Certifying the spin gap of a C₁₂H₁₂ anion with one square in the Pariser–Parr–Pople model

The neutral parent is C₁₂H₁₂, with the SMILES [CH2]C(=C)C=C1C=CC1=CC([CH2])=C. Its 12 carbons, numbered in that order, have one π orbital each, and the 12 bonds are 1–2–3, 4–5–…–11, 2–4, 5–8 and 10–12. The Hamiltonian is H = −t Σ hᵢⱼ + U Σ nᵢ↑nᵢ↓ + Σ Vᵢⱼ(nᵢ − 1)(nⱼ − 1), where hᵢⱼ = Σσ (c†ᵢσ cⱼσ + h.c.) hops along a bond. Here t = 2.4 eV and U = 11.26 eV. The geometry is idealized as flat, with bonds of 1.4 Å, regular rings, radial bonds from the rings and 120° angles in the chains; 1–2–4–5, 2–4–5–8, 5–8–9–10 and 8–9–10–12 are trans. The last sum has each pair of atoms once. At r Å apart, Vᵢⱼ is Ohno's form U/√(1 + (Ur/14.4)²) rounded to 0.01 eV, which at the shortest distances gives 7.59 eV at 1.40 Å, 6.11 eV at 1.98 Å and 5.25 eV at 2.425 Å.

For 13 π electrons in this finite lattice model, E(S) is the lowest energy with total spin S. Which spin lies lowest, and by how much?

Bounds are rounded outwards (lower ones down, upper ones up). Gaps and ratios come from the rounded numbers.

The Hückel levels are ±5.6230, ±4.3527, ±3.8833, ±1.4833, ±1.1296 and 0 (twice) eV, so 13 free electrons leave an open shell, with three in the two orbitals at 0 eV. That level is spanned by |1⟩ − |3⟩ and |11⟩ − |12⟩, which share no atom. The table has the first four of the six possible spins.

S | multiplets | free electrons | E(S) ≤ (Lanczos vector)
1/2 | 339,768 | −32.94 | −13.868
3/2 | 283,140 | −31.81 | −13.766
5/2 | 94,380 | −29.20 | −12.029
7/2 | 13,728 | −23.83 | −7.887

The trial states suggest Δ = E(3/2) − E(1/2) ≈ 0.102 eV, but a positive lower bound on Δ needs a lower bound on E(3/2) above −13.868 eV. We minimize ⟨H⟩ over moments for which ⟨A†B⟩ is a positive semidefinite matrix, and verify the dual solution in interval arithmetic. The sector enters as ⟨A†Z⟩ = 0 for Z = Σnᵢ − 13 and the total Sᶻ − S and S⁺, which annihilate a multiplet's top state. Moments are averaged over the symmetry (1↔12, 2↔10, 3↔11, 4↔9, 5↔8, 6↔7). Rung 0 draws A and B from 1, cᵢσ, nᵢ, nᵢ↑nᵢ↓, cᵢ↑cᵢ↓ and the spins Sᵢ, and each later rung adds a family, all together with adjoints, spin-rotated images and i ↔ j.

rung | added | moments | seconds | E(1/2) ≥ | E(3/2) ≥ | Δ ≥ | Δ ≤
0 | – | 468 and 468 | 0.7 | −23.144 | −22.308 | −8.440 | 9.378
1 | nᵢ↓cᵢ↑ on the 12 atoms | 672 and 672 | 1.1 | −19.525 | −18.545 | −4.677 | 5.759
2 | c†ᵢσ cⱼσ′ and cᵢσ cⱼσ′ on the 12 bonds | 1802 and 1802 | 14 | −16.818 | −15.952 | −2.084 | 3.052
3 | Sᶻᵢcⱼ↑ + S⁻ᵢcⱼ↓ on the 12 bonds | 2492 and 2492 | 24 | −16.141 | −15.362 | −1.494 | 2.375
4 | nᵢcⱼ↑ on the 12 bonds | 3610 and 3610 | 60 | −15.678 | −14.959 | −1.091 | 1.912

No rung proves Δ > 0: the last leaves 1.193 eV between the bounds on E(3/2), which is 12 times the expected gap. The differences of each rung's two lower bounds, 0.980, 0.866, 0.779 and 0.719 eV from rung 1 on, are only estimates. At rung 2, a rotation-invariant mixture with only ⟨S²⟩ ≥ 15/4 has 786 moments and gives E(3/2) ≥ −16.937 eV, a loss of 0.985 eV. Keeping Sᶻ = 3/2 but dropping the condition on S⁺ gives −15.991 eV, a loss of 0.039 eV.

Some uncertified moments at rung 4, beside the symmetry-averaged trial states', are:

moment | S = 1/2, optimum | S = 1/2, trial | S = 3/2, optimum | S = 3/2, trial
⟨Sᶻ₁⟩ | 0.106 | 0.142 | 0.269 | 0.301
⟨Sᶻ₂⟩ | −0.013 | −0.032 | −0.027 | −0.056
⟨Sᶻ₃⟩ | 0.122 | 0.148 | 0.288 | 0.310
⟨Sᶻ₄⟩ | 0.011 | 0.013 | 0.062 | 0.063
⟨Sᶻ₅⟩ | 0.007 | −0.013 | 0.051 | 0.009
⟨Sᶻ₆⟩ | 0.018 | −0.007 | 0.107 | 0.123
⟨h₁₂⟩ | 1.196 | 1.206 | 1.131 | 1.172
⟨h₂₃⟩ | 1.167 | 1.192 | 1.105 | 1.154
⟨h₂₄⟩ | 0.872 | 0.805 | 0.968 | 0.868
⟨h₄₅⟩ | 1.412 | 1.500 | 1.268 | 1.367
⟨h₅₆⟩ | 0.838 | 0.718 | 0.933 | 1.059
⟨h₅₈⟩ | 0.648 | 0.593 | 0.647 | 0.391
⟨h₆₇⟩ | 1.276 | 1.486 | 1.068 | 0.988
electrons per orbital at −1.4833 | 1.912 | 1.862 | 1.875 | 1.914
electrons per orbital at −1.1296 | 1.854 | 1.837 | 1.775 | 1.876
electrons per orbital at 0.0000 | 1.306 | 1.427 | 1.080 | 1.001
electrons per orbital at 1.1296 | 0.337 | 0.193 | 0.721 | 1.005
electrons per orbital at 1.4833 | 0.201 | 0.194 | 0.396 | 0.157

For the plain Hubbard model on the same graph, in units of t, the first rungs give these lower bounds on Δ.

model | E(1/2) ≤ | E(3/2) ≤ | difference | rung 1 | rung 2 | rung 3
Hubbard, U = 1t | −10.473 | −10.243 | 0.230 | −0.032 | −0.014 | 0.104
Hubbard, U = 2t | −7.693 | −7.615 | 0.078 | −0.594 | −0.528 | −0.246
Hubbard, U = 4t | −3.334 | −3.347 | −0.013 | −1.371 | −1.167 | −0.676